E⊗e Jahn–Teller model with spin–orbit splitting: lowest level of a sector

A doublet (σz = ±1, σ₊ = σ₋† = |↑⟩⟨↓|) couples to the two circular components a and b of an untruncated vibration. In units of a's quantum,
H = a†a + b†b + 0.5σz + 0.4(aσ₊ + a†σ₋) + 0.4(b†σ₊ + bσ₋).
Enclose the lowest energy E among the states that H connects to |0,1,↓⟩ (no quanta in a, one in b).

Bounds are rounded outwards (lower ones down, upper ones up). Gaps, misses and percentage errors come from the printed numbers.

aσ₊ annihilates |0,1,↓⟩, and b†σ₊ and a†σ₋ alternately generate |0,1,↓⟩, |0,2,↑⟩, |1,2,↓⟩, |1,3,↑⟩, |2,3,↓⟩, …. In this chain d(n) = ⟨n|H|n⟩ and β(n) = ⟨n−1|H|n⟩², counting sites from 0.
|j,j+1,↓⟩: d(2j) = j + (j+1) − 0.5 = 2j + 0.5, β(2j) = 0.16j.
|j,j+2,↑⟩: d(2j+1) = j + (j+2) + 0.5 = 2j + 2.5, β(2j+1) = 0.16(j+2).
Thus d = 0.5, 2.5, 2.5, 4.5, 4.5, 6.5, 6.5, 8.5, … and β = 0, 0.32, 0.16, 0.48, 0.32, 0.64, 0.48, 0.8, ….

For any weight q > 0, a link can lower the energy by at most qψ(n)² + (β/q)ψ(n−1)², by a completed square. So H ≥ diag R, with R(n) = d(n) − q(n) − β(n+1)/q(n+1) and q(0) = 0. The weights q(2j) = j and q(2j+1) = j+2 give
R(2j) = 2j + 0.5 − j − 0.16 = j + 0.34,
R(2j+1) = 2j + 2.5 − (j+2) − 0.16 = j + 0.34.
So R = 0.34, 0.34, 1.34, 1.34, 2.34, … and E ≥ R(0) = 0.34.

Now keep sites 0 to 3 exact. For the tail, q(2j) = 1.25j and q(2j+1) = 1.25(j+2) give
R(2j) = 2j + 0.5 − 1.25j − 0.128 = 0.75j + 0.372,
R(2j+1) = 2j + 2.5 − 1.25(j+2) − 0.128 = 0.75j − 0.128.
Beyond site 3, R(n) ≥ R(5) = 1.372 ≥ x = 0.3457, so there the pivots of H − x, eliminated inwards by p(n) = d(n) − x − β(n+1)/p(n+1), are at least q(n). From q(4) = 2.5, rounding down:
p(3): 4.1543 − 0.32/2.5 → 4.0263
p(2): 2.1543 − 0.48/4.0263 → 2.035
p(1): 2.1543 − 0.16/2.035 → 2.0756
p(0): 0.1543 − 0.32/2.0756 → 0.0001
All are positive, so E ≥ 0.3457. The state ψ = (100, −27, 5, −1) has Σψ² = 10755 and Σdψ² = 5000 + 1822.5 + 62.5 + 4.5 = 6889.5, and the links subtract 2(2700√0.32 + 135√0.16 + 5√0.48) ≥ 3169.6, so ⟨H⟩ ≤ (6889.5 − 3169.6)/10755 ≤ 0.3459.

The coupling lowers the level by S = d(0) − E ≈ 0.154. Each row is a separate certificate, whose pivots keep more digits than the worked ones.
last site kept | lower (pivots) | upper (chain cut there) | gap/S | time
1 | 0.3423 | 0.3511 | 0.057 | 3 ms
2 | 0.34580 | 0.34613 | 0.0021 | 3 ms
3 | 0.3458240 | 0.3458338 | 6.4e-5 | 4 ms
4 | 0.34582779 | 0.34582799 | 1.3e-6 | 3 ms
5 | 0.3458278268 | 0.3458278302 | 2.2e-8 | 3 ms

The bound 0.34 misses by 3.8% of S, of which 47% is ⟨R⟩ − R(0) and 53% the dropped squares. Uncertified, ⟨a†a⟩ ≈ 0.00274, ⟨b†b⟩ ≈ 1.07 and ⟨σz⟩ ≈ −0.862.

Second-order perturbation theory about site 0 gives 0.5 − 0.32/2 ≈ 0.3400, which is too low by 3.8% of S. Fourth order adds (0.32/2²)(0.32/2 − 0.16/2) ≈ 0.0064, and the sum, 0.3464, is too high by 0.37% of S.

With the couplings scaled by λ, new round weights, and the miss and S taken from each row's upper bound:
λ | bound from the least R | E | its miss/S
0.25 | 0.4900000 | [0.4900248, 0.4900249] | 0.25%
0.5 | 0.460000 | [0.460390, 0.460391] | 0.99%
1.5 | 0.1400 | [0.1666, 0.1667] | 8.0%
2 | −0.1400 | [−0.0657, −0.0656] | 13%
3 | −0.7000 | [−0.6539, −0.6538] | 4.0%